Bounds from concavity in the attractive Hubbard model on a chain with pentagons and five sites per cell at n = 1/2

Spin-½ electrons move on an infinite one-dimensional lattice with sites A, B, C, D and E in each cell. Each cell's bonds, with the far end's cell offset in brackets, are of three types:
  α: A–B, A–E
  β: B–C, D–E, C–B(1), D–E(1)
  γ: C–D
Coordination numbers are 2 for A, and 3 for B, C, D and E.

  H = −Σ_bonds t T_ij + Σ_sites U d_i,

with T_ij = Σ_σ (c†_iσ c_jσ + h.c.), n_i = n_i↑ + n_i↓ and d_i = n_i↑ n_i↓. Here t = 1 and U = −4. There are n = 1/2 electrons per site, or 5/2 per cell, and e is the ground-state energy per site. What do energy bounds at other values of U prove about w = ⟨∂H/∂U⟩ per site, in any ground state at U = −4?

Bounds on e and w are rounded outwards (lower ones down, upper ones up), and a tiny safety margin can shift even round values. Gaps come from the printed numbers.

Here w = 0.2⟨d_i on A⟩ + 0.4⟨d_i on B and E⟩ + 0.4⟨d_i on C and D⟩, averaged over equivalent terms. The ground state at U = −4 is a trial state at any other U, so e(U) ≤ e(−4) + (U + 4)w. A lower bound at a larger U therefore limits w from below, and one at a smaller U from above.

Lower bounds come from Anderson's argument. In a symmetry-averaged state equivalent terms have equal means, so one cell of H − μ Σ n_i has the same mean as any cluster operator h with the same total coefficient for each type of term. That mean is at least the lowest level of h over all particle numbers. The equivalent sites are B ~ E and C ~ D. The coefficients are optimized on the sites A0 B0 C0 D0, and then on A0 B0 C0 D0 E0 A1 B1 E1, in 2 s a point. Sites are named by position, so B1 is site B of cell 1. Upper bounds are from matrix-product states of bond dimension up to 56. The gap between the two is given relative to the energy that the upper bound gains over uncorrelated sites, filled at random so as to minimize just the on-site terms.

At U = −4, with sites numbered from 1 as listed, the coefficients on four sites, at μ = −3.58, round to
  h = −2 T_12 − 4 T_23 − T_34 − 4 d_1 − 8 d_2 − 8.83 d_3 + 0.83 d_4 + 3.58 n_1 + 7.16 n_2 + 7.18 n_3 − 0.02 n_4.
With 0, 1, 2, … electrons the lowest levels are about 0.00, −0.225, −0.235, 0.01, 0.78, 3.29, 4.37, 12.29, 15.80. The proved minimum gives e ≥ [−0.2346 − 3.58 × 2.5]/5 ≥ −1.837.

At U = −8, the coefficients on four sites, at μ = −5.05, round to
  h = −2 T_12 − 4 T_23 − T_34 − 8 d_1 − 16 d_2 − 16.32 d_3 + 0.32 d_4 + 5.05 n_1 + 10.1 n_2 + 10.02 n_3 + 0.08 n_4.
The levels are about 0.00, −0.040, −0.053, 0.13, 0.51, 2.30, 2.77, 9.85, 10.50. The proved minimum gives e ≥ [−0.0527 − 5.05 × 2.5]/5 ≥ −2.536.

The table's other lower bounds, including all those on 8 sites, come from separate certificates that are not shown. Unless stated otherwise, what follows uses the better lower bound in each row.
U | lower bound, 4 sites | lower bound, 8 sites | upper bound | uncorrelated sites | gap
−16 | −4.297 | −4.199 | – | – | –
−12 | −3.384 | −3.261 | – | – | –
−8 | −2.536 | −2.375 | −2.292 | −2.000 | 28%
−6 | −2.159 | −1.972 | – | – | –
−4 | −1.837 | −1.619 | −1.501 | −1.000 | 24%
−3 | −1.706 | −1.467 | – | – | –
−2 | −1.595 | −1.336 | −1.218 | −0.500 | 16%
−1 | −1.504 | −1.226 | – | – | –
0 | −1.429 | −1.139 | – | – | –

The chords from U = −4 are:
  to −16: w ≤ (−1.501 + 4.199)/12 ≤ 0.225
  to −12: w ≤ (−1.501 + 3.261)/8 ≤ 0.220
  to −8: w ≤ (−1.501 + 2.375)/4 ≤ 0.219
  to −6: w ≤ (−1.501 + 1.972)/2 ≤ 0.236
  to −3: w ≥ (−1.467 + 1.501) ≥ 0.034
  to −2: w ≥ (−1.336 + 1.501)/2 ≥ 0.082
  to −1: w ≥ (−1.226 + 1.501)/3 ≥ 0.091
  to 0: w ≥ (−1.139 + 1.501)/4 ≥ 0.090
So 0.091 ≤ w ≤ 0.219, from U = −1 and −8. The trial state has 0.168 (uncertified). With four sites the range is 0.018 to 0.233. The short chord to −3 is not the best, and over so small a step the gap 0.118 amounts to 0.12 in w.

At U = −8 the best chords go to −4 and −16: w ≥ (−1.619 + 2.292)/4 ≥ 0.168 and w ≤ (−2.292 + 4.199)/8 ≤ 0.239, against 0.218 in the trial state.
At U = −2 the best chords go to 0 and −6: w ≥ (−1.139 + 1.218)/2 ≥ 0.039 and w ≤ (−1.218 + 1.972)/4 ≤ 0.189, against 0.112 in the trial state.
These two ranges overlap, so they do not prove that w changes at all. Concavity also fills in the table: e(−3.5) is at least the average of −1.619 and −1.467, so at least −1.543, and at most −1.501 + 0.5 × (0.219) ≤ −1.391.